Delsarte–Yudin bounds for 19 pure states on ℂP² with the Coulomb repulsion 1/r

N = 19 pure states of a system with 3 levels act as classical particles. Unit vectors x and y have the distance r = √(1 − |⟨x,y⟩|²). The energy E sums 1/r over all 171 pairs, and E₀ is its minimum.

Bounds are rounded outwards (lower ones down, upper ones up). Gaps come from the printed bounds, and shares of the gap are rounded so that they add up.

With t = |⟨x,y⟩|², a pair has f(t) = 1/(1 − t)^(1/2). The zonal polynomials of ℂP² are P₁ = (3t − 1)/2, P₂ = (10t² − 8t + 1)/3, P₃ = (35t³ − 45t² + 15t − 1)/4, P₄ = (126t⁴ − 224t³ + 126t² − 24t + 1)/5, … By the addition theorem, each structure factor S_k = 1 + (2/19) Σ_pairs P_k(t) is a sum of squares. For h = Σ c_k P_k,
E = 180.5 c₀ − 9.5 h(1) + Σ_pairs (f − h) + 9.5 Σ_(k≥1) c_k S_k,
so E₀ ≥ 180.5 c₀ − 9.5 h(1) if h ≤ f and c₁, c₂, … ≥ 0.

Where should h touch f? The uniform moments are ⟨t^j⟩ = 1/3, 1/6, 1/10, 1/15, … If S₁ to S_m vanished, a particle's 18 partners would have Σ t^j = 19⟨t^j⟩ − 1 = 16/3, 13/6, 9/10, 4/15, … up to j = m. Rule m, the Gauss or Radau quadrature for these sums, puts w partners at each root t of a polynomial. As f's derivatives are nonnegative, its Hermite interpolant there is an h ≤ f. Each has c_k ≥ 0, and proves E₀ ≥ 9.5 Σ w f. The last column is the rule's own 1 + Σ w P_(m+1)(t), which no real configuration can make negative. All entries are calculated from the unrounded t and w.
m | polynomial | t (w) | f(t) | lower bound | S_(m+1)
1 | 27t − 8 | 8/27 (18) | 1.192 | 203.84 | −2.0
2 | t(32t − 13) | 0 (4.87), 13/32 (13.13) | 1.000, 1.298 | 208.137 | −0.17
3 | 100t² − 44t + 1 | 0.024 (5.5), 0.416 (12.5) | 1.012, 1.309 | 208.287 | 2.7
At m = 4, the rule has a root outside (0, 1). Rule 3 has S₅ = 0.48, S₆ = 0.45, S₇ = 1.4, S₈ = 1.2, S₉ = 0.83, and nothing negative up to k = 16, so by duality those degrees add nothing.

For an explicit h of degree 3, round the nodes to 0.02, 0.02, 0.42, 0.42 (doubled where h is tangent). Calculated unrounded and shown to 5 decimals, f's divided differences are
order 0: 1.01015, 1.01015, 1.31306, 1.31306
order 1: 0.51538, 0.75728, 1.13195
order 2: 0.60474, 0.93668
order 3: 0.82986
h = 1.01015 + 0.51538(t − 0.02) + 0.60474(t − 0.02)² + 0.82986(t − 0.02)²(t − 0.42)
= 0.99995 + 0.50547t + 0.223t² + 0.82986t³
= 1.28859 + 0.78786 P₁ + 0.38699 P₂ + 0.09484 P₃.
Here f − h = (t − 0.02)²(t − 0.42)² f⁽⁴⁾(ξ)/24 ≥ 0, h(1) = 2.55828 and E₀ ≥ 208.28.

The best of 1000 numerical descents has, numerically, 4 kinds of site (9 + 6 + 3 + 1). Its pairs lie at t = 0 (×12), 0.021 (×18), 0.024 (×9), 0.055 (×9), 0.234 (×6), 1/4 (×3), 0.262 (×9), 0.383 (×18), 0.393 (×18), 0.422 (×18), 0.437 (×9), 0.463 (×6), 0.466 (×36), where f = 1.000, 1.011, 1.012, 1.028, 1.142, 1.155, 1.164, 1.273, 1.284, 1.316, 1.333, 1.364, 1.369 (at the unrounded t). Its verified energy gives 208.287 ≤ E₀ ≤ 208.518. Random positions average 228.00, so the correlation energy (the amount that the upper bound saves) is 19.48. Relative to the correlation energy, the gap is 24% at degree 1, 2.0% at 2 and 1.2% at 3.

Of the remaining gap of 0.231, Σ (f − h) supplies 25.1% (all shares are uncertified, and from unrounded values). Here the trial's pairs are assigned to the relaxed optimum's nearest shell in t:
r | partners, relaxed | partners, trial | share of gap
0.764 | 12.5 | 12.95 | 24.3%
0.988 | 5.50 | 5.05 | 0.8%
The S_k supply 74.9%. Forbidding P_k at degree 3 adds the last column to the relative gap. A 0 means zero within the solvers' tolerance.
k | c_k | relaxed S_k | trial S_k | share of gap | loss
1 | 0.787 | 0 | 7.0×10⁻⁸ | under 0.1% | 162%
2 | 0.385 | 0 | 0.019 | 30.4% | 23%
3 | 0.0944 | 0 | 0.11 | 44.5% | 0.77%

No slack term can exceed the gap, so a ground state has every r ≥ 0.45 (by interval bounds on the last f − h; the trial's least is 0.731) and S₁ ≤ 0.231/(9.5c₁) ≤ 0.031.